The transverse-field Ising model on a pentagonal prism, at Γ = 2

With Pauli matrices on 10 sites, H = C − Γ Σ Xᵢ and C = Σ J ZᵢZⱼ over 15 bonds:
J = 1 on 1–2, 1–5, 1–6, 2–3, 2–7, 3–4, 3–8, 4–5, 4–9, 5–10, 6–7, 6–10, 7–8, 8–9, 9–10
Bound the lowest energy E₀.

Bounds are rounded outwards (lower ones down, upper ones up), and the values g(b) are rounded down before they are summed. Errors come from the printed bounds.

C is least, −11, in 10 configurations, such as {2,4,5,6,8} down, which frustrates 4–5, 9–10. So −11 − 10×2 = −31 ≤ E₀ ≤ −20, the energy with every X = 1. Give each site half of its bonds' energy, of size at most ½Σ|J|. Xᵢ anticommutes with that, so E₀ ≥ −10×√(2² + 1.5²) ≥ −25.000.

No off-diagonal element is positive, so E₀ ≥ min Hψ/ψ over configurations, for any ψ > 0 (Barta). Take ψ = r^(C/2) with r = 0.803. If flipping site i raises C by 2bᵢ, then Hψ/ψ = Σ g(bᵢ) with g(b) = −b/2 − 2×0.803ᵇ, which is at least −2.536 at b = 3, −2.106 at 1, −1.991 at −1, −2.363 at −3. The worst configuration at each value of C:
C | configurations | down spins of the worst | Hψ/ψ
−11 | 10 | {2,4,5,6,8} | 6g(3) + 4g(1) ≥ −23.64
−9 | 20 | {2,4,6,8} | 6g(3) + 2g(1) + 2g(−1) ≥ −23.41
−7 | 20 | {1,2,4,6,8} | 4g(3) + 4g(1) + 2g(−1) ≥ −22.55
−5 | 80 | {2,3,5,6} | 3g(3) + 5g(1) + g(−1) + g(−3) ≥ −22.492
−3 | 180 | {2,5,6} | 4g(3) + 2g(1) + 2g(−1) + 2g(−3) ≥ −23.064
−1 | 210 | {1,3,6,7} | 2g(3) + 3g(1) + 4g(−1) + g(−3) ≥ −21.717
1 | 200 | {1,2,4} | g(3) + 4g(1) + 3g(−1) + 2g(−3) ≥ −21.659
3 | 160 | {2,6} | 2g(3) + 2g(1) + 2g(−1) + 4g(−3) ≥ −22.718
5 | 82 | {1,2,6} | 3g(1) + 4g(−1) + 3g(−3) ≥ −21.371
7 | 40 | {1,2} | 2g(1) + 4g(−1) + 4g(−3) ≥ −21.628
9 | 20 | {1} | g(3) + 3g(−1) + 6g(−3) ≥ −22.687
15 | 2 | {} | 10g(−3) ≥ −23.63
So Barta's bound is E₀ ≥ −23.64.

The eigenvector certifies −22.13057 ≤ E₀ ≤ −22.13056. It has mean X ≈ 0.87, and weight ≈ 0.13 on the 10 minima of C. Optimized Barta and Rayleigh bounds, with sizes counted after symmetry, and errors from that upper end relative to the 2.13056 that it gains below −20:
  log ψ ∝ C (1 parameter): −23.636 (71%) and −22.049 (3.8%)
  a weight per bond (2 parameters): −23.483 (63%) and −22.051 (3.7%)
  + ZᵢZⱼ at distance 2 (4 parameters): −22.391 (12%) and −22.1262 (0.20%)
  + all ZᵢZⱼ (5 parameters): −22.289 (7.4%) and −22.1286 (0.092%)
  + any function of each bᵢ (6 parameters): −22.236 (4.9%) and −22.12977 (0.037%)
Minimizing ⟨H⟩ subject only to ⟨O†O⟩ ≥ 0 needs no enumeration. It gives −22.348 (10%; 16 moments) with O spanned by 1 and single Paulis, −22.348 (10%; 30 moments) with bond ZZ too and −22.151 (0.96%; 157 moments, 0.7 s) with all bond strings.

The two simple lower bounds at other fields, each retuned, with wC shared out among the sites and the rest bounded by C's minimum:
Γ | w | anticommutation ≥ | r | Barta ≥ | E₀ ≤
0.25 | 0.2 | −12.71 | 0.455 | −11.60 | −11.29
1 | 0.7 | −17.80 | 0.688 | −15.71 | −14.54
3 | 1 | −33.55 | 0.8573 | −32.63 | −31.33
10 | 1 | −101.12 | 0.9521 | −100.87 | −100.37